Replacing the long-range repulsion in a 12-dot piece of the triangular lattice by a short-range lower bound

The dots, with one orbital each, lie on a triangular grid:

   1
 2   3   4   5   6
       7   8   9  10
    11  12

The 20 nearest-neighbour bonds are 1–2–3–4–5–6, 7–8–9–10, 11–12, 1–3, 3–7, 4–7, 4–8, 5–8, 5–9, 6–9, 6–10, 7–11, 7–12 and 8–12. The Hamiltonian is H = −t Σ hᵢⱼ + U Σ nᵢ↑nᵢ↓ + Σ Vᵢⱼnᵢnⱼ, where hᵢⱼ = Σσ (c†ᵢσ cⱼσ + h.c.) hops along a bond. Here t = 1 and U = 8, so energies are in units of t. The last sum has each pair of dots once. At r spacings apart, Vᵢⱼ is 2/r rounded to 0.01.

E₀ is the lowest energy of this finite extended Hubbard model with four electrons. How much of the repulsion can a short-range model keep, while staying below it as an operator?

Bounds are rounded outwards (lower ones down, upper ones up), and the uniform repulsion W is rounded down. Errors come from the printed numbers.

Up to one-body terms the repulsion is ½Σᵢⱼ Vᵢⱼnᵢnⱼ, with Vᵢᵢ = U. Some of its rows are:
dot 1: 8.00, 2.00, 2.00, 1.15, 0.76, 0.55, 1.00, 0.76, 0.58, 0.46, 0.76, 0.67
dot 2: 2.00, 8.00, 2.00, 1.00, 0.67, 0.50, 1.15, 0.76, 0.55, 0.44, 1.00, 0.76
dot 3: 2.00, 2.00, 8.00, 2.00, 1.00, 0.67, 2.00, 1.15, 0.76, 0.55, 1.15, 1.00
dot 4: 1.15, 1.00, 2.00, 8.00, 2.00, 1.00, 2.00, 2.00, 1.15, 0.76, 1.00, 1.15
dot 5: 0.76, 0.67, 1.00, 2.00, 8.00, 2.00, 1.15, 2.00, 2.00, 1.15, 0.76, 1.00
dot 6: 0.55, 0.50, 0.67, 1.00, 2.00, 8.00, 0.76, 1.15, 2.00, 2.00, 0.58, 0.76

Put xᵢ = nᵢ − ρᵢ, with ρ = (0.38, 0.37, 0.3, 0.24, 0.32, 0.4, 0.36, 0.33, 0.37, 0.38, 0.26, 0.29) rounded from the density of H's numerical ground state, so that Σxᵢ = 0; all eigenvalues below are on such neutral vectors. If V − W is positive semidefinite on them, dropping ½x·(V − W)x can only lower the energy. This is Onsager's argument, and it leaves the repulsion W and a one-body potential. The simpler model's ground state, tried in the full H, also gives an upper bound. A uniform on-site W can be as large as V's least eigenvalue, 5.204, whose charge pattern is (0.09, 0.13, −0.42, 0.29, −0.02, −0.08, 0.37, −0.58, 0.37, −0.13, −0.22, 0.19). With W = 5.2, the dropped term's mean in H's numerical ground state is spread over V's eigenvectors as follows.

eigenvalue v | ⟨x²⟩ along it | ½(v − 5.2)⟨x²⟩
5.204 | 0.3056 | 0.001
5.299 | 0.3068 | 0.015
5.506 | 0.3068 | 0.047
5.753 | 0.3135 | 0.087
5.852 | 0.3025 | 0.099
6.007 | 0.3614 | 0.146
6.423 | 0.2881 | 0.176
6.613 | 0.2512 | 0.177
7.955 | 0.1880 | 0.259
9.190 | 0.0969 | 0.193
10.997 | 0.0682 | 0.198

A small semidefinite program then chooses, for each of three ranges, a W that is positive semidefinite on neutral vectors and makes that mean nearly least, and V − W ⪰ 0 is checked exactly after rounding. The longest-ranged W is not shown. The table has each entry where some W isn't 0.

dot or pair | V | W on-site | W up to one bond
1 | 8.00 | 6.00 | 6.90
2 | 8.00 | 5.80 | 6.77
3 | 8.00 | 5.17 | 6.51
4 | 8.00 | 5.02 | 6.24
5 | 8.00 | 5.06 | 6.34
6 | 8.00 | 5.71 | 6.84
7 | 8.00 | 5.28 | 6.38
8 | 8.00 | 4.68 | 6.27
9 | 8.00 | 5.46 | 6.43
10 | 8.00 | 5.46 | 6.92
11 | 8.00 | 5.51 | 6.73
12 | 8.00 | 5.79 | 6.71
1–2 | 2.00 | 0 | 0.96
1–3 | 2.00 | 0 | 0.82
2–3 | 2.00 | 0 | 0.76
3–4 | 2.00 | 0 | 0.59
3–7 | 2.00 | 0 | 0.56
4–5 | 2.00 | 0 | 0.62
4–7 | 2.00 | 0 | 0.58
4–8 | 2.00 | 0 | 0.50
5–6 | 2.00 | 0 | 0.71
5–8 | 2.00 | 0 | 0.52
5–9 | 2.00 | 0 | 0.56
6–9 | 2.00 | 0 | 0.76
6–10 | 2.00 | 0 | 0.97
7–8 | 2.00 | 0 | 0.58
7–11 | 2.00 | 0 | 0.70
7–12 | 2.00 | 0 | 0.74
8–9 | 2.00 | 0 | 0.59
8–12 | 2.00 | 0 | 0.66
9–10 | 2.00 | 0 | 0.79
11–12 | 2.00 | 0 | 0.92

Each interacting model's energy is certified by Cholesky factorization in every spin sector, in about 1.9 s. The best determinant found, with Sᶻ = 1, gives −4.167, which is 0.529 above the last row's upper bound. Errors are measured from that bound, as shares of this correlation energy.

W | largest eigenvalue of V − W | dropped term's mean in H's state | Σ⟨nᵢ↑nᵢ↓⟩ in the simpler model | E₀ ≥ | E₀ ≤ | lower bound's error
none (Hartree) | 11.00 | 8.649 | 0.34 | −14.055 | −3.226 | 1769%
uniform on-site | 5.80 | 1.398 | 0.10 | −6.181 | −4.584 | 281%
on-site | 5.49 | 1.096 | 0.10 | −5.883 | −4.582 | 224%
up to one bond | 2.46 | 0.303 | 0.08 | −5.007 | −4.687 | 59%
up to two bonds | 1.21 | 0.128 | 0.08 | −4.827 | −4.694 | 25%
all of V | 0.00 | 0.000 | 0.08 | −4.697 | −4.696 | –

Cutting V off in the fluctuations x, while keeping the one-body potential, isn't safe. Taking U alone or U and the bonds' Vᵢⱼ as W leaves least eigenvalues of −2.80 and −3.12 in V − W, and gives energies of about −2.268 and −4.511, both above E₀.